Traces of powers of H for the XYZ model on a triangle

Each site has a spin ½ with Pauli matrices X, Y, Z, and a string is a product of these. From symmetries and four moments of the spectrum, bound the lowest eigenvalue E₀ of
  (a) H = −X₁X₂ − X₁X₃ − X₂X₃ − Y₁Y₂ − Y₁Y₃ − Y₂Y₃ + 2Z₁Z₂ + 2Z₁Z₃ + 2Z₂Z₃
  (b) H = 2X₁X₂ + 2X₁X₃ + 2X₂X₃ + Y₁Y₂ + Y₁Y₃ + Y₂Y₃ + 2Z₁Z₂ + 2Z₁Z₃ + 2Z₂Z₃

Bounds are rounded outwards (lower ones down, upper ones up). Percentages come from the rounded numbers as printed.

(a) Let τ be the trace divided by 8, which picks out the constant term. Then τ(H) = 0 and τ(H²) = 1 + 1 + 1 + 1 + 1 + 1 + 4 + 4 + 4 = 18. The commuting pairs give
  2(−X₁X₂)(−X₁X₃) = 2X₂X₃
  2(−X₁X₂)(−X₂X₃) = 2X₁X₃
  2(−X₁X₂)(−Y₁Y₂) = −2Z₁Z₂
  2(−X₁X₂)(2Z₁Z₂) = 4Y₁Y₂
  2(−X₁X₃)(−X₂X₃) = 2X₁X₂
  2(−X₁X₃)(−Y₁Y₃) = −2Z₁Z₃
  2(−X₁X₃)(2Z₁Z₃) = 4Y₁Y₃
  2(−X₂X₃)(−Y₂Y₃) = −2Z₂Z₃
  2(−X₂X₃)(2Z₂Z₃) = 4Y₂Y₃
  2(−Y₁Y₂)(−Y₁Y₃) = 2Y₂Y₃
  2(−Y₁Y₂)(−Y₂Y₃) = 2Y₁Y₃
  2(−Y₁Y₂)(2Z₁Z₂) = 4X₁X₂
  2(−Y₁Y₃)(−Y₂Y₃) = 2Y₁Y₂
  2(−Y₁Y₃)(2Z₁Z₃) = 4X₁X₃
  2(−Y₂Y₃)(2Z₂Z₃) = 4X₂X₃
  2(2Z₁Z₂)(2Z₁Z₃) = 8Z₂Z₃
  2(2Z₁Z₂)(2Z₂Z₃) = 8Z₁Z₃
  2(2Z₁Z₃)(2Z₂Z₃) = 8Z₁Z₂
so H² = 18 + 6X₂X₃ + 6X₁X₃ + 6Z₁Z₂ + 6Y₁Y₂ + 6X₁X₂ + 6Z₁Z₃ + 6Y₁Y₃ + 6Z₂Z₃ + 6Y₂Y₃. Pairing equal strings, τ(H³) = −6 − 6 − 6 − 6 − 6 − 6 + 2·6 + 2·6 + 2·6 = 0 and τ(H⁴) = 18² + 6² + 6² + 6² + 6² + 6² + 6² + 6² + 6² + 6² = 648.

By Samuelson's inequality, a value taken by a fraction w of a list is within √(variance·(1/w − 1)) of its mean. With w = 1/8, E₀ ≥ −√(18·7) = −3√14 ≥ −11.2250. But X₁X₂X₃ and Z₁Z₂Z₃ commute with H and anticommute with each other, so every level is at least double. Then w = 1/4 and E₀ ≥ −3√6 ≥ −7.3485.

The same inequality holds for the spectrum of (H − 3)². For (H − a)², the mean is τ(H²) + a² and the variance is τ(H⁴) − τ(H²)² − 4aτ(H³) + 4a²τ(H²). Here the mean is 18 + 9 = 27 and the variance is 648 − 324 + 648 = 972. So (E₀ − 3)² ≤ 27 + √(972·3) = 81, and E₀ ≥ −6.

The best mixed state proportional to (H − b)² has as its energy the lower root of τ(H²)x² − τ(H³)x − τ(H²)². From 18x² − 324 = 0, E₀ ≤ −3√2 ≤ −4.2426. To do better, take the state (unnormalized, with Z = 1 on ↑):
  |↑↓↓⟩ + |↓↑↓⟩ + |↓↓↑⟩ on sites 1, 2 and 3, with ⟨X₁X₂⟩ = ⟨X₁X₃⟩ = ⟨Y₁Y₂⟩ = ⟨Y₁Y₃⟩ = ⟨X₂X₃⟩ = ⟨Y₂Y₃⟩ = 2/3, ⟨Z₁Z₂⟩ = ⟨Z₁Z₃⟩ = ⟨Z₂Z₃⟩ = −1/3
This gives ⟨H⟩ = −2/3 − 2/3 − 2/3 − 2/3 − 2/3 − 2/3 + 2·(−1/3) + 2·(−1/3) + 2·(−1/3) = −6. The bounds meet, so E₀ = −6.

(b) Here τ(H²) = 4 + 4 + 4 + 1 + 1 + 1 + 4 + 4 + 4 = 27. The commuting pairs give
  2(2X₁X₂)(2X₁X₃) = 8X₂X₃
  2(2X₁X₂)(2X₂X₃) = 8X₁X₃
  2(2X₁X₂)(Y₁Y₂) = −4Z₁Z₂
  2(2X₁X₂)(2Z₁Z₂) = −8Y₁Y₂
  2(2X₁X₃)(2X₂X₃) = 8X₁X₂
  2(2X₁X₃)(Y₁Y₃) = −4Z₁Z₃
  2(2X₁X₃)(2Z₁Z₃) = −8Y₁Y₃
  2(2X₂X₃)(Y₂Y₃) = −4Z₂Z₃
  2(2X₂X₃)(2Z₂Z₃) = −8Y₂Y₃
  2(Y₁Y₂)(Y₁Y₃) = 2Y₂Y₃
  2(Y₁Y₂)(Y₂Y₃) = 2Y₁Y₃
  2(Y₁Y₂)(2Z₁Z₂) = −4X₁X₂
  2(Y₁Y₃)(Y₂Y₃) = 2Y₁Y₂
  2(Y₁Y₃)(2Z₁Z₃) = −4X₁X₃
  2(Y₂Y₃)(2Z₂Z₃) = −4X₂X₃
  2(2Z₁Z₂)(2Z₁Z₃) = 8Z₂Z₃
  2(2Z₁Z₂)(2Z₂Z₃) = 8Z₁Z₃
  2(2Z₁Z₃)(2Z₂Z₃) = 8Z₁Z₂
so H² = 27 + 4X₂X₃ + 4X₁X₃ + 4Z₁Z₂ − 6Y₁Y₂ + 4X₁X₂ + 4Z₁Z₃ − 6Y₁Y₃ + 4Z₂Z₃ − 6Y₂Y₃. Pairing equal strings, τ(H³) = 2·4 + 2·4 + 2·4 − 6 − 6 − 6 + 2·4 + 2·4 + 2·4 = 30 and τ(H⁴) = 27² + 4² + 4² + 4² + 6² + 4² + 4² + 6² + 4² + 6² = 933.

With w = 1/8, E₀ ≥ −√(27·7) = −3√21 ≥ −13.7478. Again every level is at least double. Then w = 1/4 and E₀ ≥ −9.

The same inequality holds for the spectrum of (H − 3/2)². Here the mean is 27 + 9/4 = 117/4 and the variance is 933 − 729 − 180 + 243 = 267. So (E₀ − 3/2)² ≤ 117/4 + √(267·3) = 117/4 + 3√89, and E₀ ≥ −6.0863.

From 27x² − 30x − 729 = 0, E₀ ≤ −4.6702. To do better, take the state:
  |↑↓↓⟩ − |↓↓↑⟩ on sites 1, 2 and 3, with ⟨X₁X₂⟩ = ⟨Y₁Y₂⟩ = ⟨Z₁Z₂⟩ = ⟨X₂X₃⟩ = ⟨Y₂Y₃⟩ = ⟨Z₂Z₃⟩ = 0, ⟨X₁X₃⟩ = ⟨Y₁Y₃⟩ = ⟨Z₁Z₃⟩ = −1
This gives ⟨H⟩ = 2·(−1) − 1 + 2·(−1) = −5.

Hence −6.0863 ≤ E₀ ≤ −5, a gap of 22% of the trial energy's depth below the spectrum's mean (at 0). Numerically (uncertified) E₀ ≈ −5.0000, so the lower bound has all of the slack.